Two electrons on a ring with a sideways force

Two electrons (ħ = m = 1) move in the continuum on a ring of circumference 10, with −5 ≤ x ≤ 5, in the potential v(x) = −0.5 cos(πx/5). They have the softened Coulomb repulsion w(r) = 0.5/√(r² + 0.0625) along the chord r = (10/π)|sin(πΔx/10)|. E is the lowest singlet without flux. What does a flux Φ of half a quantum do?

Bounds, including those on w and one-electron levels, are rounded outwards (lower ones down, upper ones up). Gaps come from the printed numbers.

The lowest one-electron levels are:
Φ | orbital | free wavenumber | energy to first order in v | certified at least
0 | 1 | 0 | 0 + 0 | −0.292
0 | 2, 3 | ±(1/5)π | 0.197 + 0 ± 0 | 0.101, 0.369
0 | 4, 5 | ±(2/5)π | 0.790 + 0 ± 0 | 0.822, 0.845
½ | 1, 2 | ±(1/10)π | 0.049 + 0 ± 0.250 | −0.291, 0.089
Dropping w gives E ≥ −2 × 0.292 = −0.584, and w ≥ w(10/π) ≥ 0.156 raises that to −0.428.

A preliminary trial state gives E ≤ −0.07. Bazley's inequality w ≥ P[P(w + c)⁻¹P]⁻¹P − c holds for any projection P and shift c > 0. If P keeps the orbital products with energy under the cutoff −0.07 + c, all others stay at or above −0.07, and a finite matrix gives the bound. For the orbitals (1,1) alone, ⟨w⟩ ≈ 0.665 would become 1/1.510 − 0.2 ≈ 0.462 at c = 0.2. The cutoff 0.13 keeps (1,1), (1,2) and (1,3), where 1/(w + 0.2) ≈ [[1.510, 0, −0.346], [0, 1.548, 0], [−0.346, 0, 2.175]]. From unrounded entries and orbital energies, H becomes [[−0.095, 0, 0.109], [0, 0.256, 0], [0.109, 0, 0.355]], which gives −0.121. The best trial state's main configurations in the first eight orbitals have these uncertified weights.
orbitals | energy | in that matrix's lowest state | in the best trial state
(1,1) | −2 × 0.292 = −0.584 | 0.9497 | 0.8322
(1,3) | −0.292 + 0.369 = 0.077 | 0.0503 | 0.0906
(2,2) | 2 × 0.101 = 0.202 | left out | 0.0623
(1,5) | −0.292 + 0.845 = 0.553 | left out | 0.0054
(2,4) | 0.101 + 0.822 = 0.923 | left out | 0.0038
(3,3) | 2 × 0.369 = 0.738 | left out | 0.0020
(3,5) | 0.369 + 0.845 = 1.214 | left out | 0.0012
all others | – | under 0.0005 | 0.0025

Rayleigh–Ritz gives upper bounds, and gaps are relative to w's effect, 0.512.
c | cutoff | states | lower | upper | gap | time
0.2 | 0.13 | 3 | −0.13 | 0.02 | 29% | 20 ms
1 | 0.93 | 9 | −0.085 | −0.061 | 4.7% | 20 ms
3 | 2.93 | 27 | −0.0749 | −0.0689 | 1.2% | 30 ms
10 | 9.93 | 84 | −0.07216 | −0.07143 | 0.14% | 30 ms
30 | 29.93 | 249 | −0.071861 | −0.071801 | 0.012% | 70 ms
At the fixed cutoff 9.93, c = 0.5 gives −0.07668, c = 5 gives −0.07275, c = 10 gives −0.07216 and c = 11 gives only the omitted states' 9.93 − 11 = −1.07. Altogether −0.071861 ≤ E ≤ −0.071801.

The same method encloses the other states.
state | bound without w | main orbitals and weight | lower | upper | minus E
lowest triplet at Φ = 0 | −0.191 | (1,2), 99% | 0.0617934 | 0.0617987 | [0.1335944, 0.1336597]
lowest singlet at Φ = ½ | −0.582 | (1,1), 85% | −0.064615 | −0.064552 | [0.007186, 0.007309]
lowest triplet at Φ = ½ | −0.202 | (1,2), 98% | 0.0453605 | 0.0453653 | [0.1171615, 0.1172263]
The flux raises the ground state by between 0.007186 and 0.007309. The ground state is a singlet at both fluxes.

Other repulsions give:
w | ground state at Φ = 0 | at Φ = ½ | shift
0.05/√(r² + 0.0625) | singlet [−0.51762, −0.51761] | singlet [−0.51640, −0.51638] | [0.00121, 0.00124]
0.125/√(r² + 0.0625) | singlet [−0.42636, −0.42633] | singlet [−0.42457, −0.42455] | [0.00176, 0.00181]
0.25/√(r² + 0.0625) | singlet [−0.29036, −0.29031] | singlet [−0.28723, −0.28718] | [0.00308, 0.00318]
0.75/√(r² + 0.0625) | singlet [0.09561, 0.09568] | singlet [0.10788, 0.10795] | [0.01220, 0.01234]